Casimir bounds for spins 1/2 and 3/2 on a rhombic dodecahedron

Sites 1, 3, 5, 7, 9, 11, 13, 14 have spin s = 1/2; sites 2, 4, 6, 8, 10, 12 have spin s = 3/2. H = Σ J Sᵢ·Sⱼ over 24 bonds:
J = 1 on the path 1–2–…–13, 1–4, 1–6, 2–7, 2–13, 3–12, 4–11, 5–10, 6–9, 8–13, 8–14, 10–14, 12–14
Bound E₀, the lowest of its 1,048,576 energies, by splitting H into solvable pieces.

Bounds, including those in the coupled state's steps, are rounded outwards (lower ones down, upper ones up). Gaps, the slack and its shares come from the printed numbers.

If H is a sum of pieces, E₀ is at least the sum of their lowest eigenvalues. S(A) sums the spins on the sites A, so S(A)² = Σ s(s+1) + 2Σ Sᵢ·Sⱼ. Two such spins of sizes a and b, coupled to c (written a ⊗ b → c), have S(A)·S(B) = [c(c+1) − a(a+1) − b(b+1)]/2. Images are under the 48 symmetries generated by (3 7)(4 6)(8 12)(9 11), (2 4)(5 7)(8 10)(11 13) and (1 3 13 7)(4 12 8 6)(5 11 14 9).

Minimizing each bond, E₀ ≥ −24×(1/2)×(3/2 + 1) = −30. That would need S₁·S(2,4,6) = −3×1.25 = −3.75, below its minimum −2.75.

A star is a site with some of its neighbours. A linear program shares the couplings among stars:
  S₁·S(2,4,6) ≥ −(1/2)×(9/2 + 1) = −2.75 [8 images]
So E₀ ≥ −8×2.75 = −22. Bicliques such as S(1,3)·S(2,4) gain nothing.

Any state's mean energy bounds E₀ from above. A collinear state with 2, 4, 6, 8, 10, 12 down satisfies every bond and gives −24×0.75 = −18. In a coupled state Sᵢ acts as gᵢS(A) (projection theorem), with g = 1 at first. Joining A to B adds the energy K times the product S(A)·S(B), where K = Σ J gᵢgⱼ over the bonds between them:
  Align S(2,6,8) to 9/2: g = 1/3.
  Align S(3,11,13,14) to 2: g = 1/4.
  Align S(5,9) to 1: g = 1/2.
  S(2,6,8) with S₇, 9/2 ⊗ 1/2 → 4: product (20 − 24.75 − 0.75)/2 = −2.75, K = 3×1×(1/3) = 1, energy −2.75; g scales by (24.75 − 2.75)/20 = 11/10 and −1/10.
  S(2,6,7,8) with S₄, 4 ⊗ 3/2 → 11/2: product (35.75 − 20 − 3.75)/2 = 6, K = 0, energy 0; g scales by (20 + 6)/35.75 = 8/11 and 3/11.
  S₁ with S(2,4,6,7,8), 1/2 ⊗ 11/2 → 5: product (30 − 0.75 − 35.75)/2 = −3.25, K = 2×1×(4/15) + 1×(3/11) = 133/165, energy −1729/660; g scales by (0.75 − 3.25)/30 = −1/12 and 13/12.
  S(1,2,4,6,7,8) with S₁₀, 5 ⊗ 3/2 → 13/2: product (48.75 − 30 − 3.75)/2 = 7.5, K = 0, energy 0; g scales by (30 + 7.5)/48.75 = 10/13 and 3/13.
  S(1,2,4,6,7,8,10) with S(5,9), 13/2 ⊗ 1 → 11/2: product (35.75 − 48.75 − 2)/2 = −7.5, K = 1×(5/22)×(1/2) + 3×1×(2/9)×(1/2) + 2×1×(3/13)×(1/2) = 1163/1716, energy < −5.0830; g scales by (48.75 − 7.5)/35.75 = 15/13 and −2/13.
  S(1,2,4…10) with S₁₂, 11/2 ⊗ 3/2 → 7: product (56 − 35.75 − 3.75)/2 = 8.25, K = 0, energy 0; g scales by (35.75 + 8.25)/56 = 11/14 and 3/14.
  S(1,2,4…10,12) with S(3,11,13,14), 7 ⊗ 2 → 5: product (30 − 56 − 6)/2 = −16, K = 4×1×(55/273)×(1/4) + 2×1×(75/364)×(1/4) + 2×1×(495/2366)×(1/4) + 4×1×(3/14)×(1/4) > 0.623379, energy < −9.9740.
So E₀ ≤ −2.75 − 1729/660 − 5.0830 − 9.9740 < −20.426, with S = 5.

method | certified E₀ | relative gap to −21.562
24 bonds | ≥ −30.000 | 39%
+ 98 stars | ≥ −22.000 | 2.0%
+ 12 bicliques | ≥ −22.000 | 2.0%
+ mixtures of S(A)², S(B)², S(A)·S(B) on pairs, ≤ 6 connected sites, stars or bicliques (<0.1 s) | ≥ −22.000 | 2.0%
SDP, ⟨O†O⟩ ≥ 0 for O linear in the spins (7 moments, <0.1 s) | ≥ −40.250 | 87%
SDP, O quadratic (120 moments, 0.2 s) | ≥ −21.624 | 0.29%
collinear | ≤ −18.000 | 17%
coupled | ≤ −20.426 | 5.3%
matrix-product state (80 multiplets kept, S = 5, 3 s) | ≤ −21.562 | 0

Uncertified ⟨Sᵢ·Sⱼ⟩, averaged over images, in the matrix-product state (coupled state in brackets): −0.90 (−0.85) on 1–2. The last split's slack, −21.562 + 22 = 0.438, divides among its pieces by how far their means in that state (from unrounded correlations) exceed their minima:
piece | mean | minimum | share with images
S₁·S(2,4,6) | −2.6953 | −2.75 | 100%